Hydrogen in a lens-shaped cavity and an electric field

Hard paraboloids keep an electron to r + z < 3 and r − z < 8, with H = −½∇² − 1/r − 0.2z, in atomic units. Enclose E, the lowest level with L_z = 1, in the 3D continuum.

Bounds are rounded outwards (lower ones down, upper ones up), as are the least and greatest ratios before they are added. Gaps come from the printed numbers.

The cavity runs from z = −4 to 1.5, so the free atom gives E ≥ −0.125 − 0.3.

With ξ = r + z, η = r − z and ψ = (x + iy) f(ξ)g(η), r(H − ε)ψ/ψ = α(ξ) + β(η) − 1, where
  αf = −ξf″ − 2f′ + (−0.05ξ² − ½εξ)f,
  βg = −ηg″ − 2g′ + (0.05η² − ½εη)g.
For positive f and g that vanish at the wall, min α + min β ≥ 1 proves E ≥ ε, and max α + max β ≤ 1 proves E ≤ ε, since (H − ε)ψ/ψ then has one sign (Barta). Put ξ = 3t in f and η = 8t in g, with derivatives in t from now on. When a quotient's numerator and denominator are expanded in t^j(1 − t)^(n − j), it is a weighted mean of the ratios of their coefficients.

At ε = 0.5:
  αf = −(1/3)t f″ − (2/3)f′ − (0.75t + 0.45t²)f, and a finite α needs f″(1) = −2f′(1),
  f = (1 − t)(9 − 3t − t²) = 9 − 12t + 2t² + t³,
  α = (8 − 2.75t − 1.8t² + 2.1t³ + 0.45t⁴)/(9 − 3t − t²),
  with ratios 8/9 ≈ 0.8889, 29.25/33 ≈ 0.8864, 37.95/44 ≈ 0.8625, 22.25/25 ≈ 0.8900, 6/5 ≈ 1.2000.
  βg = −0.125t g″ − 0.25g′ − (2t − 3.2t²)g, and a finite β needs g″(1) = −2g′(1),
  g = (1 − t)(3 − 7t² + 7t³ − 2t⁴) = 3 − 3t − 7t² + 14t³ − 9t⁴ + 2t⁵,
  β = (0.75 − 5.4t² + 21.5t³ − 36.4t⁴ + 26.4t⁵ − 6.4t⁶)/(3 − 7t² + 7t³ − 2t⁴),
  with ratios 0.75/3 ≈ 0.2500, 4.5/18 ≈ 0.2500, 5.85/38 ≈ 0.1539, 14.9/39 ≈ 0.3821, 6.95/22 ≈ 0.3159, 1/7 ≈ 0.1429, 0.45/1 ≈ 0.4500.
Since 0.862 + 0.142 > 1, E ≥ 0.5.

At ε = 0.7:
  αf = −(1/3)t f″ − (2/3)f′ − (1.05t + 0.45t²)f,
  f = (1 − t)(9 − 3t − t²) = 9 − 12t + 2t² + t³,
  α = (8 − 5.45t − 0.9t² + 2.4t³ + 0.45t⁴)/(9 − 3t − t²),
  with ratios 8/9 ≈ 0.889, 26.55/33 ≈ 0.805, 30.75/44 ≈ 0.699, 16.25/25 ≈ 0.650, 4.5/5 ≈ 0.900.
  βg = −0.125t g″ − 0.25g′ − (2.8t − 3.2t²)g,
  g = (1 − t)(2 + 2t − 7t² + 5t³ − t⁴) = 2 − 9t² + 12t³ − 6t⁴ + t⁵,
  β = (1.15t − 10.45t² + 29.75t³ − 36.4t⁴ + 18.8t⁵ − 3.2t⁶)/(2 + 2t − 7t² + 5t³ − t⁴),
  with ratios 0/2 ≈ 0.000, 1.15/14 ≈ 0.082, −4.7/33 ≈ −0.142, −0.55/37 ≈ −0.015, 1.65/22 ≈ 0.075, −0.8/7 ≈ −0.114, −0.35/1 ≈ −0.350.
Since 0.90 + 0.09 < 1, E ≤ 0.7.

Polynomials fitted to flatten α and β do better, and are checked exactly. Numerical solutions guide the fits and each ε. The ranges are taken at ε ≈ E, and gaps are relative to the rise 0.703 above the free level. Degree 2 gave no enclosure.
degree | range of α | range of β | lower | upper | relative gap | seconds
3 | 0.13 | 0.53 | 0.48 | 1.23 | 1.1 | 0.2
4 | 0.030 | 0.26 | 0.50 | 0.67 | 0.24 | 0.1
6 | 3.2e-4 | 0.021 | 0.572 | 0.585 | 0.018 | 0.1
8 | 1.7e-6 | 1.7e-4 | 0.578267 | 0.578362 | 1.4e-4 | 0.1
11 | 6.7e-10 | 1.4e-6 | 0.57831382 | 0.57831460 | 1.1e-6 | 0.2
15 | 2.6e-15 | 1.9e-9 | 0.5783142101 | 0.5783142112 | 1.6e-9 | 0.2
α and β approach the separation constants 0.8519 and 0.1481 (uncertified).

Varying the coefficient of z:
coefficient of z | lower | upper
0.2 | 0.02643 | 0.02644
0 | 0.33917 | 0.33918
−0.2 | 0.57831 | 0.57832
−0.4 | 0.74701 | 0.74702
E is concave in that coefficient, so at −0.2 the chords give −1.20 ≤ ⟨z⟩ ≤ −0.84.